A Landau-level droplet of seven spin-polarized fermions at L = 47 with V₁, V₃ and V₅ repulsion: bounds from smaller clusters

Seven spin-polarized fermions in the plane are restricted to one Landau level, with orbitals of angular momentum 0, 1, 2, … and total angular momentum L = 47, which leaves 1,009 states. A pair of relative angular momentum m (odd) has the energy V_m = 1 at m = 1, 0.5 at m = 3, 0.25 at m = 5 and 0 beyond. Bound the least interaction energy E.

Bounds are rounded outwards (lower ones down, upper ones up), the certificate's constant down, and the first term of each S(x) up. Gaps come from the printed numbers.

The energy is Σ V_m n_m, where n_m ≥ 0 is the mean number of pairs with that m, so conditions on the n_m bound it from below. The m of the 21 pairs sum to 7/2 times the part of L that isn't in the centre of mass, so Σ m n_m ≤ 7·47/2 = 164.5, a mean m ≤ 47/6. That allows n₇ = 21, so it gives only E ≥ 0.

The guiding-centre structure factor at wave number √x is a mean square. Averaged over directions, that says S(x) = 3.5 exp(x/2) + Σ n_m L_m(x) ≥ 0, with Laguerre's L_m. With the first term rounded up, that optimum has S(0.5) ≈ 4.5 + 21·(−0.518) ≈ −6.4. Imposing it at 19 points up to x = 5 gives 3.77, at n₁ ≈ 2.50, n₃ ≈ 2.55, n₇ ≈ 11.36, n₁₅ ≈ 1.59 and n₁₇ ≈ 3.00 (rounded afterwards). The rounded certificate is V_m ≥ 0.7199 − 0.0479 m + 0.0197 L_m(0.4) + 0.693 L_m(0.5) + 0.0102 L_m(4) for m = 1, 3, …, 47, so E ≥ 21·0.7199 − 0.0479·164.5 − 0.0197·4.28 − 0.693·4.5 − 0.0102·25.87 ≥ 3.77.

Clusters give another bound. Let e_k(M) be the least energy of k particles with angular momentum M. Any k of the seven have the same energy per pair as the whole, and a mean internal M ≤ 47(k − 1)/6, so the lower convex hull of e_k over all M ≤ 47 bounds that energy. Only M near the mean are listed, but the hull also takes in the others, bounded by diagonalization or by the hull for k − 1.
k = 3, mean M ≤ 47/3: for M = 11 to 20, e₃ ≥ 0.812, 0.4657, 0.4657, 0.4657, 0.1751, 0.1751, 0.1751, 0.0368, 0.0368, 0.0368. The hull rests on M = 15 and 18, so E ≥ (21/3)·[(7/9)·0.1751 + (2/9)·0.0368] ≥ 1.01.
k = 4, mean M ≤ 47/2: for M = 19 to 28, e₄ ≥ 1.3793, 1.2981, 1.1663, 0.8864, 0.8864, 0.8183, 0.8183, 0.5164, 0.5164, 0.5011. The hull rests on M = 22 and 26, so E ≥ (21/6)·[(5/8)·0.8864 + (3/8)·0.5164] ≥ 2.61.
k = 5, mean M ≤ 94/3: for M = 27 to 36, e₅ ≥ 2.4544, 2.2826, 2.1732, 1.9349, 1.9266, 1.8812, 1.7071, 1.5737, 1.4333, 1.4333. The hull rests on M = 30 and 35, so E ≥ (21/10)·[(11/15)·1.9349 + (4/15)·1.4333] ≥ 3.78.
k = 6, mean M ≤ 235/6: for M = 35 to 44, e₆ ≥ 3.8024, 3.6737, 3.4896, 3.4555, 3.2219, 3.1023, 2.9807, 2.945, 2.8084, 2.7661. The hull rests on M = 39 and 45, so E ≥ (21/15)·[(35/36)·3.2219 + (1/36)·2.4561] ≥ 4.48.

From above, the best single configuration, in the orbitals 2, 5, 6, 7, 8, 9, 10, has n₁, n₃, …, n₁₅ ≈ 3.90, 2.52, 2.39, 2.57, 2.56, 2.16, 2.00, 1.65 and, from all its unrounded n_m, E ≤ 5.76. Diagonalization gives 2.66, 3.16, 2.77, 3.57, 2.79, 1.84, 1.24, 1.02 and E ≤ 4.94.
bound | largest matrix | E ≥ | gap/4.94 | time
pairs | 1 | 0.00 | 100% | –
pairs and S(x) | 1 | 3.77 | 24% | 30 ms
k = 3 | 33 | 1.01 | 80% | 10 ms
k = 4 | 185 | 2.61 | 47% | 40 ms
k = 5 | 1342 | 3.78 | 23% | 2 s
k = 6 | 1540 | 4.48 | 9.3% | 2 s

For L = 44 to 49, the best of these methods, rerun at each L (reaching k = 6, 6, 6, 6, 5 and 4, with clusters capped at 1,600 states), put E in [4.94, 5.47], [4.79, 5.23], [4.63, 5.10], [4.48, 4.94], [3.64, 4.81], [3.45, 4.69].